Pairing of 36 active spin-½ atoms in shells of a 2:1 oblate trap: quasi-spin bounds

Above two frozen levels, the model keeps four levels at ε = 0, 1, 2, 3 (in model units), with room for 4, 6, 9, 12 time-reversed pairs. Of the 36 spin-½ atoms, one in level 1 and one in level 3 stay unpaired (seniority 2), and their fixed energy 2 is left out. With p_j pairs in level j, and S₊ = Σ S_j₊ creating a pair in any state,
H = 2 p₂ + 4 p₃ + 6 p₄ − G S₊S₋, G = 0.5.
Bound the lowest energy E in this sector.

Bounds are rounded outwards (lower ones down, upper ones up), and the terms that go into them to the safe side. Gaps come from the printed numbers, unless stated otherwise.

Blocking leaves Ω = 3, 6, 8, 12 places for 17 pairs. The levels are quasi-spins 3/2, 3, 4, 6, with S_j₊S_j₋ = p_j(Ω_j − p_j + 1). The Fermi sea p = (3, 6, 8, 0) gives E ≤ 44 − 0.5·(3·1 + 6·1 + 8·1) = 35.5. The total quasi-spin is ≤ 29/2, so its Casimir gives S₊S₋ ≤ 17·13 = 221 and E ≥ 44 − 0.5·221 = −66.5. The state φ that attains 221 fills each level to 17/29, and has energy (17/29)·116 − 110.5 ≤ −42.5.

Pair vibrations (RPA). Close the lowest three levels, with 17 pairs and energy 44. Let b = S_j₋/√Ω_j above and S_j₊/√Ω_j below. Then b†b is at most the number of excitations and [b, b†] ≤ 1, so Bogoliubov's sum of squares for true bosons, if stable, still bounds H from below. Give the bosons the coupling 0.044, and bound the other 0.456 of G by the Casimir. The modes solve
3/z + 6/(z − 2) + 8/(z − 4) + 12/(6 − z) = 1/0.044.
At z = 4.81 the left side is at most 0.624 + 2.136 + 9.877 + 10.085 < 1/0.044, so this chemical potential is stable, and the roots below that are ≤ 0.12, 2.27 and 4.81. Their shifts from the closed levels give the zero-point energy, so E ≥ 44 − (0.12 − 0) − (2.27 − 2) − (4.81 − 4) − 0.456·221 ≥ −58.0.

Schur complement. The state φ draws 17 of 29 places without replacement, so its energy variance is (17·12/28)·[584/29 − (116/29)²] ≤ 30.15. Orthogonal to φ the quasi-spin is ≤ 27/2, so S₊S₋ ≤ 16·12 and H ≥ 44 − 0.5·192 = −52. The lower root of (−42.5 − E)(−52 − E) = 30.15 gives E ≥ −54.6.

Two-level pieces. Write H as a sum of three pieces, each with one step of the spectrum and a share of G, so that E is at least the sum of their minima. With q pairs above level k, a piece is tridiagonal in q, for two quasi-spins that Perron–Frobenius makes maximal.
k | piece | quasi-spins | q | lowest ≥
1 | 2 q − 0.105 S₊S₋ | 3/2, 13 | 14 to 17 | 6.51
2 | 2 q − 0.185 S₊S₋ | 9/2, 10 | 8 to 17 | −18.57
3 | 2 q − 0.21 S₊S₋ | 17/2, 6 | 0 to 12 | −33.52
Piece 1 has diagonal (8.575, 10.68, 13.205, 16.15) and off-diagonal −0.105·(√540, √704, √510). Shifted by −6.51, its pivots are 2.07, 1.29, 0.664, 1.2 > 0.
Summing all three, E ≥ −45.58.

Barta. No off-diagonal element of H is positive, so E is at least the least local energy Hψ/ψ of any ψ > 0. With the amplitude Π x_j^p_j on each placement of the 17 pairs, Hψ/ψ = Σ 2ε_j p_j − G[17 + (Σ p_j/x_j)(Σ (Ω_j − p_j) x_j)]. For x = 1, 0.8842, 0.7813, 0.6736, the five lowest of the 218 fillings p and the highest are
(3, 6, 8, 0): 44 − 0.5·(17 + 20.026·8.0832) ≥ −45.44
(0, 0, 5, 12): 92 − 0.5·(17 + 24.215·10.6491) ≥ −45.44
(3, 2, 0, 12): 76 − 0.5·(17 + 23.077·9.7872) ≥ −45.43
(0, 5, 0, 12): 82 − 0.5·(17 + 23.47·10.1346) ≥ −45.43
(2, 3, 0, 12): 78 − 0.5·(17 + 23.208·9.903) ≥ −45.42
(0, 4, 8, 5): 70 − 0.5·(17 + 22.187·9.4836) ≥ −43.71
So E ≥ −45.44.

The projected BCS state (S₁₊ + 0.88 S₂₊ + 0.77 S₃₊ + 0.66 S₄₊)¹⁷|blocked⟩/17! has a squared norm of about 7062, the t¹⁷ coefficient of (1 + t)³ (1 + 0.7744 t)⁶ (1 + 0.5929 t)⁸ (1 + 0.4356 t)¹². It has ⟨p⟩ ≈ 2.14, 3.95, 4.74, 6.17 and, from unrounded values, Σ 2ε_j⟨p_j⟩ ≤ 63.8754 and ⟨S₊S₋⟩ ≥ 216.8147, so E ≤ 63.8754 − 0.5·216.8147 ≤ −44.531. Barta's least and greatest local energies Hψ/ψ for a converged ψ > 0 (218 components, 20 ms) give −44.536 ≤ E ≤ −44.535, with ⟨p⟩ ≈ 2.14, 3.93, 4.71, 6.21. That upper bound is a gain of 80.035 on the sea, of which this projected state misses 0.0050%.

The column G = 0.5 gives the gap from each lower bound above to −44.535, as a share of that gain. The other two use their own gains, and retuned, unrounded bounds.
method | G = 0.125 | G = 0.5 | G = 2 | time
Casimir | 190% | 27% | 6.1% | <1 ms
bosons | 92% | 17% | 3.9% | 80 ms
Schur | 164% | 13% | 0.090% | <1 ms
two-level pieces | 23% | 1.3% | 0.071% | 20 ms
Barta | 26% | 1.1% | 0.063% | 30 ms